Closing an energy window from both sides: 8 electrons in 7 orbitals of the molecule B=NC=O

The molecule CH₂BNO (SMILES B=NC=O). It lies in the xy plane. Bond lengths in Å: B–N 1.25; B–H5 1.14. We keep 8 electrons in 7 localized RHF/6-31G* orbitals, and freeze the other 20. Filled in the mean field: 1 = σ(B–H5), 2 = p(O), 3 = πz(B–N), 4 = π(B–N). Empty: 5 = πz*(B–N), 6 = π*(B–N), 7 = σ*(B–H5).

H = Σ h_pq E_pq + ½ Σ (pq|rs)(E_pq E_rs − δ_qr E_ps), where E_pq = a_p†a_q + b_p†b_q, and a and b annihilate up and down electrons. Our bounds are for this finite model, defined by these rounded integrals, with h_pq = h_qp, (pq|rs) = (qp|rs) = (rs|pq) and all others zero. Repulsion integrals under 2 were replaced by their mean field. All energies are in millihartree.
h11 = −2665, h22 = −2387, h33 = −2974, h44 = −2977, h55 = −2416, h66 = −2438, h77 = −1755, h12 = 2, h16 = 5, h17 = −166, h24 = −15, h26 = 4, h27 = −2, h35 = 198, h46 = 229, h67 = 3
(11|11) = 647, (11|22) = 128, (11|33) = 268, (11|44) = 283, (11|55) = 398, (11|66) = 391, (11|77) = 628, (22|22) = 746, (22|33) = 227, (22|44) = 219, (22|55) = 177, (22|66) = 179, (22|77) = 131, (33|33) = 536, (33|44) = 494, (33|55) = 415, (33|66) = 403, (33|77) = 279, (44|44) = 548, (44|55) = 401, (44|66) = 445, (44|77) = 294, (55|55) = 456, (55|66) = 419, (55|77) = 400, (66|66) = 462, (66|77) = 394, (77|77) = 659
(13|13) = 5, (14|14) = 6, (15|15) = 39, (16|16) = 37, (17|17) = 145, (34|34) = 23, (35|35) = 94, (36|36) = 10, (37|37) = 4, (45|45) = 10, (46|46) = 113, (47|47) = 5, (56|56) = 19, (57|57) = 28, (67|67) = 27
(11|16) = 2, (11|17) = −37, (11|24) = −4, (11|26) = −6, (11|27) = −2, (11|35) = 68, (11|46) = 73, (22|16) = −3, (22|17) = 12, (22|26) = 16, (22|35) = −37, (22|46) = −37, (33|17) = 45, (33|26) = −2, (33|27) = 2, (33|35) = −97, (33|46) = −95, (33|67) = 2, (44|17) = 49, (44|24) = −2, (44|26) = −3, (44|27) = 2, (44|35) = −78, (44|46) = −103, (44|67) = 2, (55|17) = 69, (55|24) = −3, (55|26) = −5, (55|35) = 12, (55|46) = 3, (66|17) = 67, (66|24) = −4, (66|26) = −5, (66|35) = −5, (66|46) = −4, (77|17) = −64, (77|24) = −4, (77|26) = −6, (77|27) = −2, (77|35) = 65, (77|46) = 70
(13|15) = 13, (13|37) = 4, (13|57) = 11, (14|16) = 14, (14|47) = 5, (14|67) = 12, (15|37) = 10, (15|57) = 29, (16|47) = 12, (16|67) = 28, (17|35) = 16, (17|46) = 17, (24|46) = −2, (26|35) = −2, (26|46) = −3, (34|36) = −8, (34|45) = −6, (34|56) = 14, (35|46) = 82, (36|45) = 10, (36|56) = 2, (37|57) = 10, (45|56) = 4, (46|67) = −2, (47|67) = 11

We want a narrow window on the energy E of the lowest singlet. Is the lower bound or the trial state more at fault? The variational 2-RDM (two-electron reduced density matrix) lower bound, or bootstrap, is a semidefinite program. Its unknowns are the one- and two-body moments (expectation values), and it minimizes ⟨H⟩ under conditions that the true state meets. The moments that it finds, the minimizer, need not be those of any state. They can be taken real, and averaged over spin rotations and the changes of orbitals' signs that leave H unchanged. We start with the sum rules ⟨N⟩ = 8, ⟨E_pq N⟩ = 8⟨E_pq⟩ and ⟨S²⟩ = 0, and with ⟨O†O⟩ ≥ 0 for every O that removes two electrons (the P condition), adds two (Q) or moves one (G). At each step we try further conditions, going on to larger ones, up to a limit, if none gains much. We shortlist them by their results, and from that list keep the cheapest that gains at least nine tenths as much as the best. We then try some larger trial states, and take the smallest that would gain more than that condition did. As if full CI were out of reach, we allow at most 416 coefficients.

For orbital 1, say, α1 = a1†a1, β1 = b1†b1, α1′ = 1 − α1, n1 = E11, m1 = 2 − n1, S1 is its spin, and z1, s1 and d1 project on zero, single and double occupation. A configuration lists the number of electrons in each orbital. The upper bound comes from a cheap configuration-interaction (CI) trial state, here CI in the configurations 2222000, 2211110, 2220020, 0222002, 2202200, 0222200, 0222020, 1221011 and 1212101, at −13171.592. Its main configurations, with their weights rounded down, are 2222000 96.3%, 2211110 1.2%, 2220020 1.0%, 2202200 0.59%, 0222002 0.50%, 0222200 0.06%. We start from the minimizer's likeliest configuration, and add others, now and later, in order of their gains in perturbation theory. Numbers are computed in floating point unless they are called proved. Proved bounds are rounded outwards. Unproved energies and gains can be off by 1 in their last digit, as we round them so that they add up. Working uses the printed numbers, an expectation value given without working uses the unrounded moments, and a 0 may be a small number rounded.

Step 1. P, Q and G give −13180.782, which leaves a gap of 9.190. We show a few of the moments, rounded, in units of 10⁻⁴. We mostly pick ones that differ a lot from the trial state's, or that a test below depends on.
moment | meaning | trial state | minimizer
m3 | holes in πz(B–N) | 250 | 404
n5 | electrons in πz*(B–N) | 263 | 418
z1 | σ(B–H5) empty | 62 | 81
m1n6 | holes in σ(B–H5) times electrons in π*(B–N) | 25 | 140
m1n7 | holes in σ(B–H5) times electrons in σ*(B–H5) | 211 | 287
S1·S3 | spin correlation of σ(B–H5) and πz(B–N) | −3 | −10
E53E64 | electrons from πz(B–N) to πz*(B–N) and from π(B–N) to π*(B–N) | −2163 | −2640
Against the trial state, the minimizer changes the terms of H that move no electrons by +16.57. Among the others, it saves most on moving two electrons from πz(B–N) and π(B–N) to πz*(B–N) and π*(B–N) (−7.29), then an electron from π(B–N) to π*(B–N) (−4.21), then an electron from πz(B–N) to πz*(B–N) (−3.76).
With K = n5 + n6 + n7 electrons excited, ⟨K(K − 1)⟩/⟨K⟩ would be 1 for double excitations alone. It is 1.00 in the trial state and 1.42 in the minimizer, whose excitations come in larger bunches.

Erdahl's T1 condition is ⟨O†O + OO†⟩ ≥ 0 for any sum O of products of three annihilators. The three-body terms cancel. T2 is like T1, but for products of a creator followed by two annihilators. The negative eigenvalues of the whole T1 matrix, over spin orbitals, add up to −827 in those units, with most weight on products of the orbitals 167 (14%), 157 (13%), 345 (9%) and 346 (8%). Those of T2 add up to −3559, led by 4†17 (4%), 6†35 (4%), 5†46 (3%) and 3†17 (3%).

To find the numbered tests, we scan thousands of simple inequalities at the minimizer, and pick a few that it breaks, favouring short ones with a large estimated gain.

(1) The spin of σ(B–H5) can't pair fully with πz(B–N) and π(B–N) at once. They have spin j ≤ 1, and its product with a spin ½ is at least −(j + 1)/2. So S1·(S3 + S4) ≥ −s1.
⟨s1 + S1·S3 + S1·S4⟩ = 3 + (−10) + (−10) = −17, which is impossible. The trial state gives 2.3.

(2) X = β6 + β7 − α1′ takes integer values, so X(X − 1) ≥ 0.
⟨½X(X − 1)⟩ = ⟨α1′ − α1′β6 − α1′β7 + β6β7⟩ = 83 − 38 − 72 + 13 = −14, which is impossible. The trial state gives 7.2. Mixing in 14/21.2 ≈ 66% of the trial state would repair it, so alone it can close at most that much of the gap.

T2′ extends T2 by letting each of its two squares add its own single annihilators, on any of the same orbitals, to O. Three sets in braces give the orbitals for each of O's three factors. Doublet or quartet limits O to that spin. We can ask that a few orbitals have a positive reduced density matrix, with only the electron numbers and spins that the other orbitals can complete. Its higher moments are new unknowns, shared with any other condition on those orbitals.
A condition's cost is its number of Lagrange multipliers: one for an equation or inequality, and r(r + 1)/2 for each spin block with r rows, which makes 3724 for P, Q and G. Its least eigenvalue is that of its matrix at the current minimizer, in the moments' units, with a row for each distinct product of operators. Its gain is the rise in the bound when we add it and solve again. A density matrix has a row for each allowed state. Higher moments are chosen to make the least eigenvalue as large as possible, even where kept conditions share them.
To search for good orbitals for a type of condition, we estimate the gains of many choices, solve with up to three of the most promising, and list the best. Other candidates may just take the orbitals of a numbered test. In all we solve with 14 conditions, and list 7.
condition | cost | least eigenvalue | gain
(2) alone | 1 | – | 0.079
density matrix of {1,6,7} | 105 | −1.2 | 0.183
(1) for every choice of orbitals | 105 | – | 0.161
density matrix of {1,3,7} | 105 | −1.9 | 0.263
T1 on {1,3}{1,5,7}{3,5,6,7} | 480 | −24 | 0.817
T2′ on {1,3,4}†{1}{5,6,7} | 510 | −19 | 1.158
doublet T1 on {1,4}{1,4,7}{1,3,5,6,7} | 528 | −28 | 0.978
We keep T2′ on {1,3,4}†{1}{5,6,7}, and the gap falls to 8.032.

We can also lower the upper bound. The trial state has 12 coefficients, one for each spin-adapted configuration, and we try some with more.
trial state | coefficients | fall in energy
the same CI with 2210120 and 2212100 added | 14 | 2.828
CI with no singly occupied orbital (DOCI) | 35 | −14.243
CI with a fixed number of electrons in each group of orbitals (2 in {1,7}, 2 in {2}, 2 in {3,5}, 2 in {4,6}) | 37 | 3.566
CISD (up to two electrons moved from 2222000) | 91 | 2.294
We move to the same CI with 2210120 and 2212100 added, at −13174.420, and the gap falls to 5.204.

Step 2.
moment | meaning | trial state | minimizer
d6 | π*(B–N) doubly occupied | 130 | 178
m1n5 | holes in σ(B–H5) times electrons in πz*(B–N) | 28 | 163
m1n6 | holes in σ(B–H5) times electrons in π*(B–N) | 25 | 159
E53E64 | electrons from πz(B–N) to πz*(B–N) and from π(B–N) to π*(B–N) | −2371 | −2587
E64E35 | electrons from π(B–N) to π*(B–N) and from πz*(B–N) to πz(B–N) | 463 | 590
⟨K(K − 1)⟩/⟨K⟩ is 1.42, against 1.00 in the trial state.

The negative eigenvalues of T1 add up to −554, led by 157 (14%), 346 (13%), 167 (11%) and 345 (7%). Those of T2 add up to −2684, led by 5†46 (4%), 6†46 (4%), 6†45 (3%) and 6†35 (3%).

(3) This tests the amplitude for moving two electrons from π(B–N) and πz*(B–N) to πz(B–N) and π*(B–N) with the T2 operators u = b6†a3a6, v = b6†a4a5 and w = b4†a3a4, writing (u,v) for ⟨u†v + vu†⟩.
(u,u) = ⟨α3α6β6′ + α3′α6′β6⟩ = ⟨α6 − α3′α6 + α3′β6 − α6β6⟩ = 260 − 55 + 78 − 178 = 105
(v,v) = ⟨α4α5β6′ + α4′α5′β6⟩ = ⟨α5 − α4′α5 + α4′β6 − α5β6⟩ = 212 − 52 + 165 − 98 = 227
(w,w) = ⟨α3α4β4′ + α3′α4′β4⟩ = ⟨β4′ + α3′α4′ − α3′β4′ − α4′β4′⟩ = 246 + 35 − 65 − 148 = 68
(u,v) = ⟨a3†a6†a5a4⟩ = −165
(u,w) = ⟨−a4†b6†b4a6⟩ = −81
(v,w) = ⟨a3†b6†b4a5⟩ = 130
For O = 2u + 2v − w, (O,O) = 4(105) + 4(227) + 68 + 8(−165) − 4(−81) − 4(130) = −120, which is impossible. The trial state gives 120. So alone it can close at most 120/240 ≈ 50% of the gap.

(4) X = β5 + β7 − α1′ takes integer values, so X(X − 1) ≥ 0.
⟨½X(X − 1)⟩ = ⟨α1′ − α1′β5 − α1′β7 + β5β7⟩ = 89 − 42 − 61 + 6 = −8, which is impossible. The trial state gives 6.1. So alone it can close at most 8/14.1 ≈ 57% of the gap.

Braces limit O to some orbitals.
We solve with 13 conditions, and list 8.
condition | cost | least eigenvalue | gain
(3) alone | 1 | – | 0.088
(4) alone | 1 | – | 0.030
(3) with any coefficients | 6 | −13 | 0.099
doublet T1 on {1,3,4}{1,3,4}{4,5,6} | 300 | −30 | 0.303
T2′ on {5,6}†{3,4}{5,6} | 336 | −32 | 0.255
doublet T1 on {1,4}{1,4,7}{1,3,5,6,7} | 528 | −16 | 0.228
T1 on {1,4,5,6,7} | 875 | −19 | 0.675
density matrix of {3,4,5,6} | 902 | −0.91 | 0.915
We keep the density matrix of {3,4,5,6}, and the gap falls to 4.289.

trial state | coefficients | fall in energy
the same CI with 2201210, 2200220, 2221010 and 0211112 added | 19 | 1.828
CI with a fixed number of electrons in each group of orbitals (2 in {1,7}, 2 in {2}, 2 in {3,5}, 2 in {4,6}) | 37 | 0.738
CISDT (up to three electrons moved from 2222000) | 255 | 1.767
multireference CISD (up to two electrons moved from 2222000, 2211110 or 2220020) | 275 | 2.504
We move to the same CI with 2201210, 2200220, 2221010 and 0211112 added, at −13176.248, and the gap falls to 2.461.

Step 3.
moment | meaning | trial state | minimizer
m1n6 | holes in σ(B–H5) times electrons in π*(B–N) | 27 | 86
n6n7 | electrons in π*(B–N) times electrons in σ*(B–H5) | 7 | 60
E31E75 | electrons from σ(B–H5) to πz(B–N) and from πz*(B–N) to σ*(B–H5) | −81 | −150
E41E76 | electrons from σ(B–H5) to π(B–N) and from π*(B–N) to σ*(B–H5) | −101 | −181
E71E64 | electrons from σ(B–H5) to σ*(B–H5) and from π(B–N) to π*(B–N) | −176 | −416
Against the trial state, the minimizer changes the terms of H that move no electrons by +4.47. Among the others, it saves most on moving two electrons from σ(B–H5) and π(B–N) to π*(B–N) and σ*(B–H5) (−0.96), then two electrons from σ(B–H5) and πz(B–N) to πz*(B–N) and σ*(B–H5) (−0.86), then a pair from π(B–N) to π*(B–N) (−0.83).
⟨K(K − 1)⟩/⟨K⟩ is 1.19, against 1.03 in the trial state.

The negative eigenvalues of T1 add up to −320, led by 137 (11%), 147 (10%), 146 (7%) and 167 (6%). Those of T2 add up to −1538, led by 6†17 (5%), 5†17 (4%), 7†17 (3%) and 1†17 (3%).

(5) This tests the amplitude for moving two electrons from σ(B–H5) and π*(B–N) to π(B–N) and σ*(B–H5) with the T2 operators u = b7†a1a7, v = b5†a3a7 and w = b6†a4a7.
(u,u) = ⟨α1α7β7′ + α1′α7′β7⟩ = ⟨α7 − α1′α7 + α1′β7 − α7β7⟩ = 64 − 64 + 63 − 56 = 7
(v,v) = ⟨α3β5′α7 + α3′β5α7′⟩ = ⟨α7 + α3′β5 − α3′α7 − β5α7⟩ = 64 + 92 − 11 − 13 = 132
(w,w) = ⟨α4β6′α7 + α4′β6α7′⟩ = ⟨α7 + α4′β6 − α4′α7 − β6α7⟩ = 64 + 144 − 13 − 15 = 180
(u,v) = ⟨−a3†b7†b5a1⟩ = 30
(u,w) = ⟨−a4†b7†b6a1⟩ = 38
(v,w) = ⟨−a3†b6†b5a4⟩ = 35
For O = 6u − v − w, (O,O) = 36(7) + 132 + 180 − 12(30) − 12(38) + 2(35) = −182, which is impossible. The trial state gives 64. So alone it can close at most 182/246 ≈ 74% of the gap.

We solve with 12 conditions, and list 6.
condition | cost | least eigenvalue | gain
(5) alone | 1 | – | 0.149
(5) with any coefficients | 6 | −4.6 | 0.155
T2 on {1,5,7} | 423 | −3.8 | 0.038
T1 on {1,4,5,6,7} | 875 | −16 | 0.778
doublet T1 on {1,5,7}{5,6,7}{1,3,4,6,7} | 1176 | −15 | 0.953
T2′ on {1,6,7}†{1,4,6}{1,4,7} | 1446 | −19 | 0.368
We keep doublet T1 on {1,5,7}{5,6,7}{1,3,4,6,7}, and the gap falls to 1.508.

trial state | coefficients | fall in energy
the same CI with 0220022, 0202202, 2220200, 2202020, 2121020, 2112110, 1211111 and 0212120 added | 32 | 0.665
CI with at most two singly occupied orbitals | 245 | −17.741
multireference CISD (up to two electrons moved from 2222000 or 2211110) | 254 | 0.447
multireference CISD (up to two electrons moved from 2222000, 2211110 or 2220020) | 275 | 0.676
The condition gained more, so the trial state stays.

Step 4.
moment | meaning | trial state | minimizer
n6 | electrons in π*(B–N) | 457 | 482
m1m4 | holes in σ(B–H5) times holes in π(B–N) | 7 | 33
m1n6 | holes in σ(B–H5) times electrons in π*(B–N) | 27 | 51
E64² | a pair from π(B–N) to π*(B–N) | −2154 | −2202
E71² | a pair from σ(B–H5) to σ*(B–H5) | −1420 | −1463

The negative eigenvalues of T1 add up to −50, led by 446 (10%), 466 (8%), 146 (7%) and 137 (6%). Those of T2 add up to −327, led by 6†46 (4%), 1†17 (4%), 7†17 (3%) and 4†46 (3%).

We solve with 24 conditions, and list 9. From a long list like this one we also drop some at random, but never the best of all.
condition | cost | least eigenvalue | gain
T1 on {1,4,5,6,7} | 875 | −2.0 | 0.005
density matrix of {1,4,6,7} | 902 | −0.15 | 0.118
T1 on {4,5,7}{1,4,6,7}{1,3,5,6,7} | 1901 | −4.7 | 0.054
T1 on {1,3,4,5,6,7} | 2695 | −5.4 | 0.084
T2′ on {1,4,6,7}†{1,4,6}{2,4,6,7} | 4761 | −4.6 | 0.035
doublet T1 | 6328 | −6.5 | 0.125
all of T1 | 6958 | −6.5 | 0.125
T2′ on {1,3,4,5,6,7}†{4,6}{1,3,4,5,6,7} | 10263 | −8.3 | 0.103
T2′ on {1,3,4,6,7} | 10455 | −6.0 | 0.051
The last addition has cut the gain of T1 on {1,4,5,6,7} from 0.778 to 0.005. We keep the density matrix of {1,4,6,7}, and the gap falls to 1.390.

trial state | coefficients | fall in energy
the same CI with 0220022 and 0202202 added | 21 | 0.315
the same CI with 0220022, 0202202, 2220200 and 2202020 added | 23 | 0.494
multireference CISD (up to two electrons moved from 2222000 or 2211110) | 254 | 0.447
multireference CISD (up to two electrons moved from 2222000, 2211110 or 2220020) | 275 | 0.676
We move to the same CI with 0220022 and 0202202 added, at −13176.563, and the gap falls to 1.075.

We stop here, as the conditions' gains have become small next to their total so far.

These four additions cost 3490. Leaving out each addition in turn would lose 0.056, 0.811, 0.279 and 0.118. For comparison, with the last trial state, P, Q and G would leave 1.755 with all of T1 at a cost of 6958, or 0.676 with all of T2′ at a cost of 74781.

For the conditions that we kept, the Lagrange multipliers write H as a constant plus terms with nonnegative expectation values (a sum-of-squares certificate, too long to print). Rounding them and the trial state, checking in exact arithmetic and rounding the result outwards proves −13177.639 ≤ E ≤ −13176.562.
Evaluating the certificate in the trial state shows where the remaining gap is, rounded so as to add up: 0.093 in P, 0.100 in Q, 0.294 in G, 0.045 in T2′ on {1,3,4}†{1}{5,6,7}, 0.320 in the density matrix of {3,4,5,6}, 0.156 in doublet T1 on {1,5,7}{5,6,7}{1,3,4,6,7} and 0.067 in the density matrix of {1,4,6,7}. Full CI, which is affordable here, gives −13177.153, so 0.590 of the gap is the trial state's own error.